Bounds on ground-state correlations in the Hubbard model on the zigzag ladder at n = 7/5

Spin-½ electrons move on an infinite one-dimensional lattice. The bonds are of two types:
  α (first neighbours): j–(j+1), with t = 1
  β (second neighbours): j–(j+2), with t = 0.5
Each site has four bonds.

  H = −Σ_bonds t T_ij + Σ_sites U d_i,

with T_ij = Σ_σ (c†_iσ c_jσ + h.c.), n_i = n_i↑ + n_i↓ and d_i = n_i↑ n_i↓. Here U = 1. There are n = 7/5 electrons per site, and e is the ground-state energy per site. What can be proved about ⟨d_0⟩ and ⟨T_01⟩ and about other local means, in any ground state averaged over the translations and point symmetries of H?

Bounds and proved ranges are rounded outwards (lower ends down, upper ends up), and a tiny safety margin can shift even round values. Percentages and ratios come from the printed numbers.

Averaging also over spin rotations changes none of the means bounded here. The state's expectation values (moments) have the given density, and obey four more kinds of constraint. Minimizing and maximizing a mean over all symmetric moments that do so is a semidefinite program, whose dual certifies the range.

Positivity: ⟨O†O⟩ ≥ 0 for every O on one bond, and for all linear combinations of the following. Operators are taken from windows: those of radius 0 to 2, counted in bonds, around the site 0 hold 1, 5 and 9 sites. The largest supplies c_i; b_i. That of radius 1 supplies S_i; {n_i, n_i²}; c_i c_i; c†_i c_j; c_i c_j; ñ_i c_j; S_i c_j; c†_i c_j c_j; S_i S_j; S_i c_l; ñ_i c_l. Here a pair i, j is a bond; l is two bonds from i; ñ_i = n_i − 1; b_iσ = (2n_i,−σ − 1)c_iσ; S is the spin. Adjoints and all spin components are included. Positivity is also imposed for all O on the sites 0 1 2 3. These involve 729 moments and give e ≥ −0.3966.

Energy: a ground state lies below every trial state. Uncorrelated sites, filled at random so as to minimize just the on-site terms, have energy 0.4. A Hartree–Fock state with no appreciable local spins and about equal densities on all sites gives e ≤ −0.3494. Matrix-product states of bond dimension 16, 40 and 100 give e ≤ −0.3578, −0.3685 and −0.3708. So the moments' energy is held below −0.3708.

Stationarity: ⟨[H, O]⟩ = 0 for every number-conserving O. A search among O of low degree gave twelve independent equations with no new moments, raising the bound to −0.3964. Examples follow. We write P_ij = c†_i↑ c†_i↓ c_j↓ c_j↑ + h.c., X_ij = Σ_σ (c†_iσ c_jσ + h.c.) n_i,−σ, Y_ij = Σ_σ (c†_iσ c_jσ + h.c.)(n_i,−σ − n_j,−σ)², S_ij = ½ c†_i σ c_j + h.c. (σ being the Pauli matrices) and R_kij = c†_k↑ c†_k↓ (c_i↓ c_j↑ + c_j↓ c_i↑) + h.c.
O = Σ_σ n_i,−σ c†_iσ c_jσ − h.c., with i = 3, j = 2, gives after merging equivalent terms
  4⟨d_2⟩ − ⟨n_2 n_3⟩ + 4⟨S_2·S_3⟩ + 2⟨P_23⟩ + 0.5⟨X_23⟩ + 0.5⟨Y_23⟩ + ⟨X_13⟩ + 0.5⟨X_03⟩ − 0.25⟨n_1 T_23⟩ − 0.5⟨n_2 T_13⟩ + ⟨S_1·S_23⟩ + 2⟨S_2·S_13⟩ + 0.5⟨R_123⟩ + ⟨R_213⟩ − 0.25⟨n_3 T_25⟩ + ⟨S_3·S_25⟩ + 0.5⟨R_325⟩ = 0.
Without stationarity, the moments found at the lowest and highest ⟨d_0⟩ make it −0.08 and 0.15.
O = Σ_σ n_i,−σ c†_iσ c_jσ − h.c., with i = 4, j = 2, gives after merging equivalent terms
  2⟨d_2⟩ + ⟨X_23⟩ − 0.5⟨n_2 n_4⟩ + 2⟨S_2·S_4⟩ + ⟨P_24⟩ + 0.5⟨Y_24⟩ + ⟨X_14⟩ + 0.5⟨X_04⟩ − 0.5⟨n_2 T_34⟩ + 2⟨S_2·S_34⟩ + ⟨R_234⟩ − 0.5⟨n_4 T_25⟩ + 2⟨S_4·S_25⟩ + ⟨R_425⟩ − 0.25⟨n_4 T_26⟩ + ⟨S_4·S_26⟩ + 0.5⟨R_426⟩ = 0.
Without stationarity, the moments found at the lowest and highest ⟨d_0⟩ make it −0.05 and 0.08.

Stability: the state is a ground state of H − μN for some chemical potential μ, so ⟨O†[H − μN, O]⟩ ≥ 0. This is imposed for linear combinations of one-site operators from the window of radius 1. Since μ is unknown, they have to conserve N. For Hermitian O it is the sum rule ⟨[O, [H, O]]⟩ ≥ 0:
  O = d_0 gives 2⟨X_01⟩ + ⟨X_02⟩ ≥ 0;
  O = n_0 gives 2⟨T_01⟩ + ⟨T_02⟩ ≥ 0.

The table has the proved ranges as constraints are added, and then as some are weakened again.
constraints | ⟨d_0⟩ | ⟨T_01⟩ | seconds
single bonds and energy | 0.399 to 0.673 | 0.214 to 1.201 | <0.1
positivity and energy | 0.407 to 0.489 | 0.467 to 0.808 | 6
+ stationarity | 0.412 to 0.481 | 0.471 to 0.806 | 6
+ stability | 0.412 to 0.481 | 0.471 to 0.806 | 6
all four, with the mean-field ceiling −0.3494 | 0.403 to 0.496 | 0.405 to 0.868 | 6
no energy ceiling | 0.399 to 0.701 | −0.102 to 1.024 | 6
no energy ceiling and no stability | 0.399 to 0.701 | −1.041 to 1.024 | 6
For ⟨d_0⟩, stationarity narrows the range by 16%. With no ceiling it is 4.4 times as wide. For ⟨T_01⟩, stationarity narrows the range by 1.8%. With no ceiling it is 3.4 times as wide, and there stability cuts 45% of the range.

With all constraints, the proved ranges are these, beside uncertified values.
mean | bonds apart | proved range | best trial state | mean field
⟨d_0⟩ | 0 | 0.412 to 0.481 | 0.445 | 0.490
⟨T_01⟩ | 1 | 0.471 to 0.806 | 0.664 | 0.649
⟨T_02⟩ | 1 | 0.006 to 0.696 | 0.304 | 0.381
⟨T_03⟩ | 2 | −0.941 to −0.447 | −0.698 | −0.819
⟨T_04⟩ | 2 | −0.101 to 0.678 | 0.368 | 0.439
⟨S_0·S_1⟩ | 1 | −0.080 to 0.041 | −0.019 | −0.039
⟨S_0·S_2⟩ | 1 | −0.131 to 0.056 | −0.019 | −0.014
⟨S_0·S_4⟩ | 2 | −0.250 to 0.084 | −0.047 | −0.018
⟨S_0·S_3⟩ | 2 | −0.241 to 0.019 | −0.096 | −0.063
⟨n_0 n_1⟩ | 1 | 1.816 to 1.972 | 1.883 | 1.907
⟨n_0 n_2⟩ | 1 | 1.846 to 2.029 | 1.948 | 1.942
⟨n_0 n_3⟩ | 2 | 1.788 to 2.007 | 1.915 | 1.876
⟨n_0 n_4⟩ | 2 | 1.755 to 2.137 | 1.949 | 1.936
⟨P_02⟩ | 1 | −0.057 to 0.081 | 0.008 | 0.018
⟨P_01⟩ | 1 | −0.026 to 0.081 | 0.024 | 0.053
⟨P_03⟩ | 2 | −0.048 to 0.145 | 0.039 | 0.084

The sign of the spin correlation is left open for ⟨S_0·S_1⟩, ⟨S_0·S_2⟩, ⟨S_0·S_4⟩ and ⟨S_0·S_3⟩. The ranges exclude the mean-field value of ⟨d_0⟩. The energy itself is known to 3.3% of the 0.7708 gained over the uncorrelated sites: −0.3964 ≤ e ≤ −0.3708.